Heat-bath dynamics of a binary source with two bits of memory

A doubly infinite stationary sequence of bits continues with a 1 after 00, 01, 10 and 11 with probabilities 2/3, 3/4, 1/4 and 2/3. At rate 1 each site is redrawn given all the others. Bound the generator's gap Δ in equilibrium.

All bounds are rounded outwards (lower ones down, upper ones up), and net rates are rounded down. The percentage width comes from the printed bounds.

Minus the generator is H = Σhᵢ, with projectors hᵢ = 1 − (conditional average over site i). In each context, with a dot for that site, the odds of 0:1 are
8:27 in 00·00
16:9 in 00·01 10·00
1:3 in 00·10 01·00
1:2 in 00·11 11·00
2:1 in 01·01 10·10
3:32 in 01·10
9:64 in 01·11 11·10
32:3 in 10·01
3:1 in 10·11 11·01
27:128 in 11·11

Path coupling gives Δ ≥ κ if a one-site difference between two copies always heals faster, by κ, than it spreads. It spreads to a neighbour at the difference of that neighbour's two flip rates. The worst contexts, one for each net rate:
context | healing rate | spreading rates at offsets −2,−1,1,2 | net
0010·0110 | 1 | 72/175, 23/140, 46/219, 5/12 | −0.203
0010·1111 | 1 | 72/175, 119/219, 46/219, 576/11315 | −0.216
0111·1110 | 1 | 96/2555, 357/620, 357/620, 96/2555 | −0.227
0011·0110 | 1 | 1/12, 23/140, 357/620, 5/12 | −0.241
0011·1100 | 1 | 1/12, 119/219, 119/219, 1/12 | −37/146
So it fails.

H² is H plus anticommutators, and only nearby ones can be negative. They obey {hᵢ,hⱼ} ≥ −c(hᵢ + hⱼ), with c the largest canonical correlation below 1 between the two sites, given the rest. The leading cases at each distance, one for each nonzero value:
context | joint weights | c²
00··10 | [[16,48], [9,96]] | 1104²/(64·105·25·144) = 529/10500
00··11 | [[16,32], [9,64]] | 736²/(48·73·25·96) = 1058/16425
01··01 | [[32,3], [96,32]] | 736²/(35·128·128·35) = 529/19600
01··10 | [[18,9], [9,64]] | 1071²/(27·73·27·73) = 14161/47961
01··11 | [[54,18], [27,128]] | 6426²/(72·155·81·146) = 14161/45260
10··11 | [[96,192], [9,64]] | 4416²/(288·73·105·256) = 529/15330
11··11 | [[81,27], [27,128]] | 9639²/(108·155·108·155) = 127449/384400
00·0·00 | [[128,432], [432,243]] | 155520²/(560·675·560·675) = 0.169
00·0·01 | [[256,144], [864,81]] | 103680²/(400·945·1120·225) = 0.113
00·0·10 | [[16,48], [54,27]] | 2160²/(64·81·70·75) = 6/35
00·1·00 | [[1,3], [3,6]] | 3²/(4·9·4·9) = 1/144
01·0·01 | [[32,18], [96,9]] | 1440²/(50·105·128·27) = 4/35
01·0·10 | [[2,6], [6,3]] | 30²/(8·9·8·9) = 25/144
10·0·01 | [[512,288], [288,27]] | 69120²/(800·315·800·315) = 0.0752
So c ≤ 357/620 and 5/12 at distances 1 and 2: H² ≥ (1 − 2Σc)H has coefficient −0.985 and fails.

The transfer matrix on 00, 01, 10, 11 is [[4,8,0,0], [0,0,3,9], [9,3,0,0], [0,0,4,8]]/12. From (x − 1)(144x³ + 23x + 5) = 0 its top eigenvalue is 1, with left vector (9, 8, 8, 18) and right (1, 1, 1, 1). So P(000) = 3/43, P(001) = 6/43, P(010) = 2/43, P(011) = 6/43, P(100) = 6/43, P(101) = 2/43, P(110) = 6/43, P(111) = 12/43.

Upper bounds. A test function Σₓe^(ikx)uₓ gives Δ ≤ f/S, its Dirichlet form over its variance, per site. Below, [w] is 1 where the string w occurs and 0 elsewhere. For u = [0] at k = π/3, f sums probability × rate × |change|² over one direction of each move that contributes: 00(1→0)00 9/344 × 8/35 × 1; 00(1→0)01 3/344 × 16/25 × 1; 00(1→0)10 3/86 × 1/4 × 1; 00(1→0)11 3/43 × 1/3 × 1; 10(1→0)00 3/344 × 16/25 × 1; 10(1→0)01 1/344 × 32/35 × 1; 10(1→0)10 1/86 × 2/3 × 1; 10(1→0)11 1/43 × 3/4 × 1; 01(1→0)00 3/86 × 1/4 × 1; 01(1→0)01 1/86 × 2/3 × 1; 01(1→0)10 4/129 × 3/35 × 1; 01(1→0)11 8/129 × 9/73 × 1; 11(1→0)00 3/43 × 1/3 × 1; 11(1→0)01 1/43 × 3/4 × 1; 11(1→0)10 8/129 × 9/73 × 1; 11(1→0)11 16/129 × 27/155 × 1. S is the Fourier sum of the covariances at all distances, and both come from unrounded values. The best few distinct bounds from each length of string, with k the best multiple of π/2 or π/3 for each u:
u | mean | covariance at distance 0, 1, … | k | S | f | Δ ≤
[0] | 17/43 | 442/1849, 98/1849, −74/1849 | π/3 | 0.3638 | 0.1737 | 0.478
[00] | 9/43 | 306/1849, 48/1849, −38/1849 | π/2 | 0.2112 | 0.1539 | 0.729
[11] | 18/43 | 450/1849, 192/1849, 20/1849 | π/3 | 0.3988 | 0.2330 | 0.585
[001] | 6/43 | 222/1849, −36/1849, −36/1849 | π/2 | 1230/7333 | 0.1453 | 0.867
[111] | 12/43 | 372/1849, 200/1849, 256/5547 | 0 | 0.497 | 0.340 | 0.685
[1111] | 8/43 | 280/1849, 496/5547, 800/16641, 0.0205 | 0 | 0.462 | 0.350 | 0.758
Optimizing u on 3, 4, 5, 7, 9 sites (4, 8, 16, 64, 256 parameters, 0.5 s) gives Δ ≤ 0.4547, 0.4535, 0.4532, 0.4531, 0.4531 at k = 19π/48.

Lower bounds. Let εₘ be the least nonzero level of m consecutive terms with the worst fixed boundary. Terms more than 2 apart commute, so their products are ≥ 0, and ‖h‖ ≤ 1. Squaring the block and adding its translates, as Knabe did, then gives Δ ≥ (mεₘ − 2²)/(m − 2), which no length below makes positive. A semidefinite program also finds a γ for which H² − γH splits into positive m-term pieces and positive distant products, so Δ ≥ γ.
m | largest matrix | εₘ ≥ | that boundary | unknowns in the program | γ | seconds
3 | 8 | 0.4381 | 01…10 | 96 | 0.423 | 0.09
4 | 16 | 0.4562 | 00…11 | 448 | 0.4468 | 0.2
5 | 32 | 0.4452 | 11…11 | 1920 | 0.4506 | 2
6 | 64 | 0.4524 | 11…11 | – | not run | 0.05
7 | 128 | 0.4488 | 11…11 | – | not run | 0.1
8 | 256 | 0.4465 | 11…11 | – | not run | 0.6

So 0.4506 ≤ Δ ≤ 0.4531, a width of 0.55% of the upper bound.